Free energy of a spin-1/2 Heisenberg cluster of seven sites

Quantum spins a, b, c, d, e, f, g of size 1/2 have H = ΣJ S·S′ = a·c + b·c + c·d + c·f + c·g − 2 (b·e + d·e + d·f + e·f). With ħ and Boltzmann's constant 1, bound F = −T ln Z at T = 1.

Bounds are rounded outwards (lower ones down, upper ones up), and the gaps between them come from the printed numbers.

There are 2⁷ = 128 states. With X = S(S + 1) = 3/4, the means mₙ of Hⁿ over them are m₁ = 0, m₂ = ΣJ²XX′/3 = (5×(3/4)² + 4×4×(3/4)²)/3 = 63/16 and, with two triangles, cdf and def, m₃ = (2/3)ΣΠ(JX) − ΣJ³XX′/6 = (2/3)(−27/32 − 27/8) − (−243/16)/6 = −9/32. Exact integer traces give the next ones as 8565/256, −2925/256, 1437843/4096, −1766331/8192.

Adding angular momenta, c·(a + b + d + f + g) ≥ −7/4, −2 e·(b + f) ≥ −1 and −2 d·(e + f) ≥ −1, so H ≥ −15/4. Likewise c·(a + b + d + f + g) ≤ 5/4, −2 b·e ≤ 3/2 and −2 (d·e + d·f + e·f) ≤ 3/2, so H ≤ 17/4.

Z/128 is the mean over the spectrum of φ(x) = exp(−x), whose derivatives alternate in sign. A Gauss, Radau or Lobatto rule replaces the spectrum by a few weighted nodes with the same first K moments. It fixes none, one or both of those two ends as nodes, and the others are the roots of an orthogonal polynomial. By Hermite's remainder it overestimates Z if it has a node at −15/4, and otherwise underestimates it.
K = 2: Radau gives (7/32) φ(−15/4) + (25/32) φ(21/20) ≈ 9.301 + 0.273, so F ≥ −7.112.
   Radau gives (289/352) φ(−63/68) + (63/352) φ(17/4) ≈ 2.074 + 0.003, so F ≤ −5.582.
K = 3: Lobatto gives (101/672) φ(−15/4) + 0.7502 φ(3/16) + (207/2080) φ(17/4) ≈ 6.391 + 0.622 + 0.001, so F ≥ −6.800.
   Gauss, from the roots of 112x² + 8x − 441, gives 0.4910 φ((−1 − 4√193)/28) + 0.5090 φ((−1 + 4√193)/28) ≈ 3.703 + 0.072, so F ≤ −6.180.
K = 4: Radau, from the roots of 2208x² − 3668x − 4677, gives 0.100105 φ(−15/4) + 0.5610 φ(−0.8451) + 0.3389 φ(2.506) ≈ 4.257 + 1.306 + 0.028, so F ≥ −6.574.
   Radau, from the roots of 9696x² + 13700x − 26127, gives 0.35391 φ(−2.4936) + 0.58794 φ(1.0806) + 0.05815 φ(17/4) ≈ 4.284 + 0.200 + 0.001, so F ≤ −6.352.
K = 5: Lobatto, from the roots of 39232x² − 24856x − 90661, gives 0.08573 φ(−15/4) + 0.47126 φ(−1.236) + 0.41119 φ(1.870) + 0.031816 φ(17/4) ≈ 3.645 + 1.622 + 0.063 + 0.0005, so F ≥ −6.526.
   Gauss, from the roots of x³ + 0.4421x² − 8.465x − 1.460, gives 0.20534 φ(−3.056) + 0.53634 φ(−0.1715) + 0.25832 φ(2.785) ≈ 4.362 + 0.637 + 0.016, so F ≤ −6.464.
K = 6: Radau, from the roots of x³ − 1.69698x² − 4.91191x + 3.07145, gives 0.07062 φ(−15/4) + 0.304194 φ(−1.85163) + 0.4278 φ(0.5539) + 0.1974 φ(2.995) ≈ 3.0028 + 1.9378 + 0.2459 + 0.0099, so F ≥ −6.500.
   Radau, from the roots of x³ + 1.516x² − 6.948x − 4.354, gives 0.1635 φ(−3.244) + 0.4976 φ(−0.5812) + 0.3199 φ(2.309) + 0.01900 φ(17/4) ≈ 4.191 + 0.890 + 0.032 + 0.0003, so F ≤ −6.483.

Twenty traces took <0.01 s. Gaps are relative to −T ln 128 − F, which is 1.64 at the last row's midpoint, and K = 11 is skipped.
K | F ≥ | F ≤ | gap
6 | −6.500 | −6.483 | 1.0%
7 | −6.4953 | −6.4915 | 0.23%
8 | −6.49325 | −6.49253 | 0.044%
9 | −6.49304 | −6.49290 | 0.0085%
10 | −6.492968 | −6.492945 | 0.0014%
12 | −6.49295924 | −6.49295874 | 3.0×10⁻⁵%
For the lower bound at K = 6, the bond-by-bond floor −23/4 gives −6.533, and the floor −3.71 from a certified diagonalization gives −6.500.

The susceptibility has χT = tr M²e^(−H/T)/Z, with M = ΣSᶻ. The same rules bound that trace, on the spectrum weighted by M², and it is divided by the opposite bound on Z. The mean of M² over all states is ΣX/3 = 7/4, that of M²H is (2/9)ΣJXX′ = −3/8, and higher powers of H give 437/64, −69/32, 63851/1024, −95173/2048. With K = 12:
T | F ≥ | F ≤ | χT ≥ | χT ≤
4 | −19.896 | −19.895 | 1.835 | 1.836
2 | −10.640 | −10.639 | 1.896 | 1.897
1 | −6.493 | −6.492 | 1.994 | 1.995
1/2 | −4.844 | −4.843 | 2.268 | 2.270
1/4 | −4.202 | −4.194 | 2.59 | 2.71